Conditions for an energy difference from 2-RDM bounds: 8 electrons in 6 orbitals of the molecule ClC1=NC1

The molecule C₂H₂ClN (SMILES ClC1=NC1, with its heavy atoms numbered from the left). Bond lengths in Å: C2–N 1.25; C2–C4 1.45. We keep 8 electrons in 6 localized RHF/6-31G orbitals, and freeze the other 30. Filled in the mean field: 1 = σ(C2–C4), 2 = sp(N), 3 = p(Cl), 4 = π(C2–N). Empty: 5 = π*(C2–N), 6 = σ*(C2–C4).

H = Σ h_pq E_pq + ½ Σ (pq|rs)(E_pq E_rs − δ_qr E_ps), where E_pq = a_p†a_q + b_p†b_q, and a and b annihilate up and down electrons. Our bounds are for this finite model, defined by these rounded integrals, with h_pq = h_qp, (pq|rs) = (qp|rs) = (rs|pq) and all others zero. Repulsion integrals under 2 were replaced by their mean field. All energies are in millihartree.
h11 = −3258, h22 = −3239, h33 = −2318, h44 = −3141, h55 = −2871, h66 = −2375, h12 = 88, h16 = −229, h34 = −42, h35 = −179, h45 = 88
(11|11) = 670, (11|22) = 284, (11|33) = 238, (11|44) = 396, (11|55) = 422, (11|66) = 614, (22|22) = 770, (22|33) = 177, (22|44) = 478, (22|55) = 472, (22|66) = 292, (33|33) = 517, (33|44) = 230, (33|55) = 262, (33|66) = 238, (44|44) = 502, (44|55) = 502, (44|66) = 395, (55|55) = 528, (55|66) = 421, (66|66) = 609
(12|12) = 3, (14|14) = 18, (15|15) = 22, (16|16) = 152, (23|23) = 2, (24|24) = 47, (25|25) = 52, (26|26) = 3, (34|34) = 6, (35|35) = 23, (45|45) = 158, (46|46) = 12, (56|56) = 19
(11|12) = −22, (11|16) = 21, (11|26) = −9, (11|34) = 14, (11|35) = 34, (11|45) = 84, (22|12) = 8, (22|16) = 10, (22|26) = 15, (22|34) = −31, (22|35) = 53, (22|45) = −173, (33|16) = 43, (33|34) = 11, (33|35) = −56, (33|45) = 48, (44|12) = −9, (44|16) = 57, (44|34) = −6, (44|35) = 50, (44|45) = −35, (55|12) = −9, (55|16) = 82, (55|35) = 48, (55|45) = −6, (66|12) = −19, (66|16) = 7, (66|26) = −9, (66|34) = 13, (66|35) = 33, (66|45) = 77
(12|16) = −3, (12|45) = −7, (13|14) = 3, (13|15) = 3, (13|46) = 2, (13|56) = 3, (14|15) = 19, (14|25) = −6, (14|36) = 2, (14|46) = 12, (14|56) = 17, (15|25) = −4, (15|36) = 2, (15|46) = 15, (15|56) = 19, (16|26) = −5, (16|34) = 10, (16|35) = 7, (16|45) = 55, (23|24) = −9, (23|25) = 9, (24|25) = −48, (25|46) = −4, (25|56) = −4, (26|45) = −8, (34|45) = 29, (35|45) = −8, (36|46) = 2, (36|56) = 2, (46|56) = 14

Let Δ be the energy of the lowest triplet with 8 electrons less that of the lowest singlet with 8, which is a spin gap within these orbitals. The difference of two lower bounds only estimates Δ. A rigorous window takes each lower bound against the other state's upper bound, so its width is the sum of the two gaps. Which conditions narrow it? The variational 2-RDM (two-electron reduced density matrix) lower bound, or bootstrap, is a semidefinite program. Its unknowns are the one- and two-body moments (expectation values), and it minimizes ⟨H⟩ under conditions that the true state meets. The moments that it finds, the minimizer, need not be those of any state. They can be taken real, and averaged over spin rotations and the changes of orbitals' signs that leave H unchanged. For an open shell, averaging over rotations makes the program smaller but the bound weaker. We start with the sum rules ⟨N⟩ = 8, ⟨E_pq N⟩ = 8⟨E_pq⟩ and ⟨S²⟩ = 0 for the singlet, or ⟨N⟩ = 8, ⟨E_pq N⟩ = 8⟨E_pq⟩ and ⟨S²⟩ = 2 for the triplet, and with ⟨O†O⟩ ≥ 0 for every O that removes two electrons (the P condition), adds two (Q) or moves one (G). At each step we try further conditions, going on to larger ones, up to a limit, if none gains much. We shortlist them by their results, and from that list keep for both states the cheapest that narrows the window at least three quarters as much as the best. Where a cost differs between the states we give the larger.

For orbital 1, say, α1 = a1†a1, β1 = b1†b1, α1′ = 1 − α1, n1 = E11, m1 = 2 − n1, q1 = n1 − 1, S1 is its spin, and z1, s1 and d1 project on zero, single and double occupation. Numbers are computed in floating point unless they are called proved. Proved bounds are rounded outwards. Unproved energies and gains can be off by 1 in their last digit, as we round them so that they add up. Working uses the printed numbers, an expectation value given without working uses the unrounded moments, and a 0 may be a small number rounded.

The upper bounds come from trial states. Their main configurations are given as the number of electrons in each orbital, with their weights rounded down.
With 8 electrons, the lowest singlet eigenvector is at −14446.768, with 222200 94.6%, 222020 4.0%, 022202 0.67%, 122111 0.31%, 202220 0.12%, 221120 0.10%.
With 8 electrons, the lowest triplet eigenvector is at −14235.856, with 222110 93.3%, 221210 5.3%, 022112 0.70%, 122111 0.26%, 122201 0.11%, 021212 0.03%.
They put Δ at 210.912.

Step 1. P, Q and G leave gaps of 1.810 and 5.085. So the difference of the two lower bounds has an error of −3.275, and the window on Δ has width 6.895.

We look at the singlet. We show a few of the moments, rounded, in units of 10⁻⁴. We mostly pick ones that differ a lot from the trial state's, or that a test below depends on.
moment | meaning | trial state | minimizer
d5 | π*(C2–N) doubly occupied | 433 | 452
m1m4 | holes in σ(C2–C4) times holes in π(C2–N) | 48 | 111
m1n5 | holes in σ(C2–C4) times electrons in π*(C2–N) | 54 | 118
n5n6 | electrons in π*(C2–N) times electrons in σ*(C2–C4) | 50 | 118
S1·S5 | spin correlation of σ(C2–C4) and π*(C2–N) | 7 | 11
E54² | a pair from π(C2–N) to π*(C2–N) | −3930 | −4001
E61² | a pair from σ(C2–C4) to σ*(C2–C4) | −1679 | −1800
Against the trial state, the minimizer changes the terms of H that move no electrons by +2.36. Among the others, it saves most on moving a pair from σ(C2–C4) to σ*(C2–C4) (−1.84), then a pair from π(C2–N) to π*(C2–N) (−1.12), then two electrons from σ(C2–C4) and π(C2–N) to π*(C2–N) and σ*(C2–C4) (−1.01).

To find the numbered tests, we scan thousands of simple inequalities at the minimizer, and pick a few that it breaks, favouring short ones with a large estimated gain.

(1) The spin of σ(C2–C4) can couple to π*(C2–N) only while that holds one electron, and S1·S5 is −¾ in a singlet and ¼ in a triplet. So S1·S5 ≤ ¼ s5.
⟨¼ s5 − S1·S5⟩ = ¼(19) − 11 = −6.25, which is impossible. The trial state gives 2.2.

We look at the triplet.
moment | meaning | trial state | minimizer
q5 | excess electrons in π*(C2–N) | −4 | −230
s5 | π*(C2–N) singly occupied | 9980 | 9748
m1n6 | holes in σ(C2–C4) times electrons in σ*(C2–C4) | 346 | 611
S1·S4 | spin correlation of σ(C2–C4) and π(C2–N) | 5 | 67
E61² | a pair from σ(C2–C4) to σ*(C2–C4) | −1718 | −2346
Against the trial state, the minimizer changes the terms of H that move no electrons by +5.53. Among the others, it saves most on moving a pair from σ(C2–C4) to σ*(C2–C4) (−9.55).

(2) X = α1′ + α4 − α6 takes integer values, so X(X − 1) ≥ 0.
⟨½X(X − 1)⟩ = ⟨α6 + α1′α4 − α1′α6 − α4α6⟩ = 159 + 62 − 155 − 102 = −36, which is impossible. The trial state gives 12.9.

(3) The spin of π(C2–N) can couple to σ(C2–C4) only while that holds one electron. So S1·S4 ≤ ¼ s1.
⟨¼ s1 − S1·S4⟩ = ¼(31) − 67 ≈ −59, which is impossible. The trial state gives 6.8.

Erdahl's T1 condition is ⟨O†O + OO†⟩ ≥ 0 for any sum O of products of three annihilators. The three-body terms cancel. T2 is like T1, but for products of a creator followed by two annihilators. Braces limit O to some orbitals. Three sets in braces give the orbitals for each of O's three factors. Doublet or quartet limits O to that spin. We can ask that a few orbitals have a positive reduced density matrix, with only the electron numbers and spins that the other orbitals can complete. Its higher moments are new unknowns, shared with any other condition on those orbitals.
A condition's cost is its number of Lagrange multipliers: one for an equation or inequality, and r(r + 1)/2 for each spin block with r rows, which makes 2034 for P, Q and G. Its gain is the rise in the bound when we add it and solve again.
To search for good orbitals for a type of condition, we estimate the gains of many choices for one state, solve with up to three of the most promising, and list the best for that state. Other candidates may just take the orbitals of a numbered test. In all we solve with 13 conditions, and list 9.
condition | cost | singlet's gain | triplet's gain | error | width
(3) alone | 1 | 0.000 | 1.236 | −2.039 | 5.659
density matrix of {1,5} | 15 | 0.108 | 1.199 | −2.184 | 5.588
doublet T1 on {6}{1,4}{1,5} | 28 | 0.209 | 2.973 | −0.511 | 3.713
(3) for every choice of orbitals | 30 | 0.159 | 2.229 | −1.205 | 4.507
(2) for every choice of orbitals | 60 | 0.000 | 1.212 | −2.063 | 5.683
T2 on {1,6}†{1,6}{4,5} | 172 | 1.009 | 4.073 | −0.211 | 1.813
T1 on {1,5}{1,4,6}{4,5,6} | 181 | 0.970 | 4.008 | −0.237 | 1.917
density matrices of {1,4,5}, {1,4,6} and {1,5,6} | 273 | 0.923 | 4.048 | −0.150 | 1.924
quartet T2 on {1,4,5,6} | 300 | 1.336 | 0.127 | −4.484 | 5.432
We keep T2 on {1,6}†{1,6}{4,5}, and the gaps become 0.801 and 1.012.

Step 2. The triplet has the larger gap.
moment | meaning | trial state | minimizer
q5 | excess electrons in π*(C2–N) | −4 | −63
s5 | π*(C2–N) singly occupied | 9980 | 9922
m1n6 | holes in σ(C2–C4) times electrons in σ*(C2–C4) | 346 | 370
m2q5 | holes in sp(N) times excess electrons in π*(C2–N) | 1 | 14
E51E64 | electrons from σ(C2–C4) to π*(C2–N) and from π(C2–N) to σ*(C2–C4) | −180 | −330

The negative eigenvalues of the whole T1 matrix, over spin orbitals, add up to −118 in those units, with most weight on products of the orbitals 146 (27%), 136 (12%), 155 (12%) and 255 (11%). Those of T2 add up to −473, led by 5†16 (9%), 6†55 (7%), 4†16 (6%) and 1†14 (6%).

(4) X = m2 + m3 − q5, or 5 less the electrons in sp(N), p(Cl) and π*(C2–N), takes integer values, so X² ≥ X.
⟨X⟩ = ⟨m2 + m3 − q5⟩ = 31 + 574 − (−63) = 668
⟨X²⟩ = ⟨1 + m2 + m3 + 2 z2 + 2 z3 − s5 + 2 m2m3 − 2 m2q5 − 2 m3q5⟩ = 10000 + 31 + 574 + 2(1) + 2(0) − 9922 + 2(1) − 2(14) − 2(7) = 645
⟨½X(X − 1)⟩ = ½(645) − ½(668) = −11.5, which is impossible. The trial state gives 2.9. Mixing in 11.5/14.4 ≈ 80% of the trial state would repair it, so alone it can close at most that much of the gap.

(5) X = α1′ + β1′ + β5 − α6 − β6 takes integer values, so X(X − 1) ≥ 0.
⟨½X(X − 1)⟩ = ⟨α6 + β6 + α1′β1′ + α1′β5 + β1′β5 − α1′α6 − β1′α6 − α1′β6 − β1′β6 − β5α6 − β5β6 + α6β6⟩ = 112 + 112 + 76 + 57 + 51 − 94 − 91 − 91 − 94 − 65 − 55 + 77 = −5, which is impossible. The trial state gives 1.3.

We solve with 15 conditions, and list 8.
condition | cost | singlet's gain | triplet's gain | error | width
(4) alone | 1 | 0.000 | 0.049 | −0.162 | 1.764
(4) for every choice of orbitals | 20 | 0.005 | 0.049 | −0.167 | 1.759
(5) for every choice of orbitals | 60 | 0.004 | 0.081 | −0.134 | 1.728
density matrix of {1,5,6} | 91 | 0.295 | 0.293 | −0.213 | 1.225
T1 on {1}{1,3,6}{4,5,6} | 120 | 0.003 | 0.318 | +0.104 | 1.492
doublet T1 on {1}{2,6}{3,4,5,6} | 120 | 0.002 | 0.356 | +0.143 | 1.455
quartet T2 on {1,2,3,4} | 300 | 0.002 | 0.000 | −0.213 | 1.811
T2 on {2,3,4,5}†{6}{1,4,5} | 378 | 0.023 | 0.424 | +0.190 | 1.366
We keep the density matrix of {1,5,6}, and the gaps become 0.506 and 0.719.

Step 3. The triplet has the larger gap. The unit is now 10⁻⁵.
moment | meaning | trial state | minimizer
m2 | holes in sp(N) | 10 | 154
q5 | excess electrons in π*(C2–N) | −43 | −177
m1q4 | holes in σ(C2–C4) times excess electrons in π(C2–N) | 206 | 559
E51E64 | electrons from σ(C2–C4) to π*(C2–N) and from π(C2–N) to σ*(C2–C4) | −1796 | −3311
E64E56 | electrons from π(C2–N) to σ*(C2–C4) and from σ*(C2–C4) to π*(C2–N) | 311 | 480

(6) This tests the amplitude for moving an electron from π(C2–N) to π*(C2–N) with the T1 operators u = a1b4a6, v = a1a5b6 and w = b1a5a6, writing (u,v) for ⟨u†v + vu†⟩.
(u,u) = ⟨α1β4α6 + α1′β4′α6′⟩ = ⟨α1′ − α1′β4 − α1′α6 + β4α6⟩ = 1029 − 675 − 907 + 677 = 124
(v,v) = ⟨α1α5β6 + α1′α5′β6′⟩ = ⟨α1′ − α1′α5 − α1′β6 + α5β6⟩ = 1029 − 447 − 890 + 532 = 224
(w,w) = ⟨β1α5α6 + β1′α5′α6′⟩ = ⟨β1′ − β1′α5 − β1′α6 + α5α6⟩ = 1029 − 479 − 890 + 409 = 69
(u,v) = ⟨−a5†b6†b4a6⟩ = −155
(u,w) = ⟨−a5†b1†b4a1⟩ = −39
(v,w) = ⟨−a1†b6†b1a6⟩ = −16
For O = 4u + 3v + 3w, (O,O) = 16(124) + 9(224) + 9(69) + 24(−155) + 24(−39) + 18(−16) = −323, which is impossible. The trial state gives 618.

T2′ extends T2 by letting each of its two squares add its own single annihilators, on any of the same orbitals, to O.
We solve with 24 conditions, and list 10.
condition | cost | singlet's gain | triplet's gain | error | width
T1 on {1}{6}{4,5} | 13 | 0.000 | 0.029 | −0.184 | 1.196
quartet T2 on {1,2,3} | 45 | 0.000 | 0.000 | −0.213 | 1.225
density matrix of {1,2,6} | 91 | 0.022 | 0.021 | −0.214 | 1.182
density matrix of {4,5,6} | 91 | 0.028 | 0.087 | −0.154 | 1.110
T1 on {6}{1,3}{1,4,5,6} | 106 | 0.000 | 0.109 | −0.104 | 1.116
quartet T2 on {1,4,5,6} | 300 | 0.083 | 0.007 | −0.289 | 1.135
doublet T1 on {1,6}{1,2,6}{3,4,5} | 300 | 0.091 | 0.186 | −0.118 | 0.948
density matrices of {1,2,6}, {1,3,4}, {1,4,6} and {4,5,6} | 364 | 0.090 | 0.224 | −0.079 | 0.911
T1 on {1,3,4,5,6} | 875 | 0.108 | 0.179 | −0.142 | 0.938
T2′ on {2,3,4,5}†{6}{1,3,5,6} | 898 | 0.000 | 0.218 | +0.005 | 1.007
We keep doublet T1 on {1,6}{1,2,6}{3,4,5}, and the gaps become 0.415 and 0.533.

Step 4. The triplet has the larger gap. The unit is now 10⁻⁴.
moment | meaning | trial state | minimizer
m2 | holes in sp(N) | 1 | 15
q4 | excess electrons in π(C2–N) | 552 | 580
s4 | π(C2–N) singly occupied | 9442 | 9418
E51E42 | electrons from σ(C2–C4) to π*(C2–N) and from sp(N) to π(C2–N) | −70 | −299
E51E64 | electrons from σ(C2–C4) to π*(C2–N) and from π(C2–N) to σ*(C2–C4) | −180 | −315

We solve with 8 conditions, and list 5.
condition | cost | singlet's gain | triplet's gain | error | width
density matrices of {1,2,3}, {1,2,4} and {1,2,5} | 273 | 0.005 | 0.002 | −0.121 | 0.941
quartet T2 on {1,4,5,6} | 300 | 0.085 | 0.000 | −0.203 | 0.863
T2 on {2,5}†{3,6}{1,5,6} | 308 | 0.000 | 0.002 | −0.116 | 0.946
density matrices of {1,2,6}, {1,4,5}, {1,4,6} and {3,4,5} | 364 | 0.080 | 0.042 | −0.156 | 0.826
density matrix of {1,4,5,6} | 507 | 0.314 | 0.315 | −0.117 | 0.319
We keep the density matrix of {1,4,5,6}, and the gaps become 0.101 and 0.218.

For comparison, P, Q and G would leave 0.363 and 0.448 with all of T1 at a cost of 2695, or 0.020 and 0.104 with all of T2′ at a cost of 30201.

For the member of the multiplet with Sz = S, which S₊ annihilates, instead of the average over rotations, P, Q and G alone would cost 5772 and leave an energy gap of 0.021 for the triplet.

For the conditions that we kept, the Lagrange multipliers write H as a constant plus terms with nonnegative expectation values (a sum-of-squares certificate, too long to print). Rounding them and the trial states, checking in exact arithmetic and rounding the result outwards proves −14446.870 ≤ E(singlet) ≤ −14446.767 and −14236.074 ≤ E(triplet) ≤ −14235.855.
So 210.693 ≤ Δ ≤ 211.015.